Two strictly correlated electrons in a nanocrystal of 15 cubes

In continuous space, the density ρ is constant on unit cubes, listed with their lowest corners: A (1,2,0) 0.1, B (2,2,0) 0.1, C (1,1,1) 0.1, D (0,2,1) 0.2, E (1,2,1) 0.1, F (2,2,1) 0.1, G (1,0,2) 0.2, H (2,0,2) 0.1, J (1,1,2) 0.2, K (2,1,2) 0.1, L (0,2,2) 0.3, M (3,2,2) 0.1, P (1,3,2) 0.1, Q (2,1,3) 0.1, R (2,2,3) 0.1. Pairs at distance d repel with w = 1/d. V is the least mean repulsion of any plan, a joint distribution of the 2 positions with density ρ.

Bounds on V are rounded outwards (lower ones down, upper ones up). Gaps come from the printed numbers.

With ∫rρ = (3.3, 4, 4.3) and ∫r²ρ = 27.20, the mean d² of a pair is at most 2(27.20 − 45.38/2) = 9.02, which would need a fixed centre of mass. As w is falling and convex in d², V ≥ 0.332.

A plan on cell centres becomes a continuous one, with the same distances, when all particles slide together across their cells. This one gives V ≤ 0.392:
probability | cells | d² | repulsion, rounded
0.1 | AJ | 5 | 0.447
0.1 | BJ | 6 | 0.408
0.1 | CR | 6 | 0.408
0.1 | DK | 6 | 0.408
0.1 | DQ | 9 | 0.333
0.1 | EG | 5 | 0.447
0.1 | FL | 5 | 0.447
0.1 | GP | 9 | 0.333
0.1 | HL | 8 | 0.354
0.1 | LM | 9 | 0.333

For a lower bound, take any plan and round each coordinate up or down at random, independently and without bias, to a mesh of spacing h. That adds a variance of h²/6 on average, so if w″ ≤ κ the repulsion rises by at most κh²/6 for each pair and axis, or κh²/2 in all. Lowering 1/d to (3c² − d²)/(2c³) for d < c makes κ = 2/c³. Whatever the plan, each cell's weight goes equally to its corners, giving node occupations m. So for any potential u on the nodes, the rounded plan costs at least the mesh bound, Σmu + min(repulsion − Σu), minimized over all their configurations. For h = 1 and c = 3, with an optimal u rounded:
y = 2, z = 0, x = 1, 2, 3: m = 0.0125, 0.025, 0.0125; u = 0.032, 0.049, 0.01
y = 3, z = 0, x = 1, 2, 3: m = 0.0125, 0.025, 0.0125; u = 0.017, 0.032, 0
y = 1, z = 1, x = 1, 2: m = 0.0125, 0.0125; u = 0.077, 0.087
y = 2, z = 1, x = 0, 1, 2, 3: m = 0.025, 0.0625, 0.0625, 0.025; u = 0.053, 0.123, 0.14, 0.072
y = 3, z = 1, x = 0, 1, 2, 3: m = 0.025, 0.05, 0.05, 0.025; u = 0.043, 0.088, 0.106, 0.062
y = 0, z = 2, x = 1, 2, 3: m = 0.025, 0.0375, 0.0125; u = 0.045, 0.055, 0.016
y = 1, z = 2, x = 1, 2, 3: m = 0.0625, 0.0875, 0.025; u = 0.128, 0.142, 0.076
y = 2, z = 2, x = 0, 1, 2, 3, 4: m = 0.0625, 0.1125, 0.075, 0.0375, 0.0125; u = 0.092, 0.167, 0.184, 0.111, 0.027
y = 3, z = 2, x = 0, 1, 2, 3, 4: m = 0.0625, 0.0875, 0.0375, 0.025, 0.0125; u = 0.07, 0.131, 0.141, 0.094, 0.019
y = 4, z = 2, x = 1, 2: m = 0.0125, 0.0125; u = 0.043, 0.058
y = 0, z = 3, x = 1, 2, 3: m = 0.025, 0.0375, 0.0125; u = 0.03, 0.04, 0.006
y = 1, z = 3, x = 1, 2, 3: m = 0.05, 0.0875, 0.0375; u = 0.096, 0.115, 0.066
y = 2, z = 3, x = 0, 1, 2, 3, 4: m = 0.0375, 0.0625, 0.0625, 0.05, 0.0125; u = 0.075, 0.137, 0.154, 0.094, 0.019
y = 3, z = 3, x = 0, 1, 2, 3, 4: m = 0.0375, 0.05, 0.025, 0.025, 0.0125; u = 0.06, 0.116, 0.126, 0.075, 0.004
y = 4, z = 3, x = 1, 2: m = 0.0125, 0.0125; u = 0.029, 0.043
y = 1, z = 4, x = 2, 3: m = 0.0125, 0.0125; u = 0.04, 0.014
y = 2, z = 4, x = 2, 3: m = 0.025, 0.025; u = 0.063, 0.024
y = 3, z = 4, x = 2, 3: m = 0.0125, 0.0125; u = 0.046, 0.014
Rounded down, Σmu is 0.1934 and the minimum is 0.1298, with particles at (1, 1, 2) and (3, 3, 2).

Finer meshes, with upper bounds from sliding plans across cells of side h (the best of which stands for V in gap/V), give
h | nodes | c | mesh bound | κh²/2, rounded up | V ≥ | V ≤ | gap/V | time
1 | 58 | 3 | 0.323 | 0.038 | 0.285 | 0.392 | 30% | 0.02 s
1/2 | 268 | 2.7 | 0.347 | 0.013 | 0.334 | 0.367 | 9.1% | 0.1 s
1/3 | 720 | 2.7 | 0.3507 | 0.0057 | 0.3450 | 0.3613 | 4.5% | 0.6 s

Averages over the finest plan (uncertified):
one electron in | its partner's position | distance
A, around (1.5, 2.5, 0.5) | (1.8, 1.6, 3.0) | 2.8
B, around (2.5, 2.5, 0.5) | (1.1, 1.9, 2.7) | 2.8
C, around (1.5, 1.5, 1.5) | (1.9, 2.8, 3.3) | 2.6
D, around (0.5, 2.5, 1.5) | (2.5, 1.5, 2.9) | 2.9
E, around (1.5, 2.5, 1.5) | (2.0, 0.8, 3.2) | 2.8
F, around (2.5, 2.5, 1.5) | (0.7, 1.6, 2.6) | 2.7
G, around (1.5, 0.5, 2.5) | (1.6, 3.0, 1.9) | 2.8
H, around (2.5, 0.5, 2.5) | (0.7, 2.7, 2.2) | 2.9
J, around (1.5, 1.5, 2.5) | (2.1, 2.8, 1.1) | 2.7
K, around (2.5, 1.5, 2.5) | (0.2, 2.6, 1.9) | 2.7
L, around (0.5, 2.5, 2.5) | (2.6, 1.6, 1.8) | 2.8
M, around (3.5, 2.5, 2.5) | (0.8, 1.9, 2.1) | 2.9
P, around (1.5, 3.5, 2.5) | (1.6, 0.8, 2.2) | 2.8
Q, around (2.5, 1.5, 3.5) | (1.1, 2.4, 1.3) | 2.9
R, around (2.5, 2.5, 3.5) | (1.2, 1.8, 1.3) | 2.8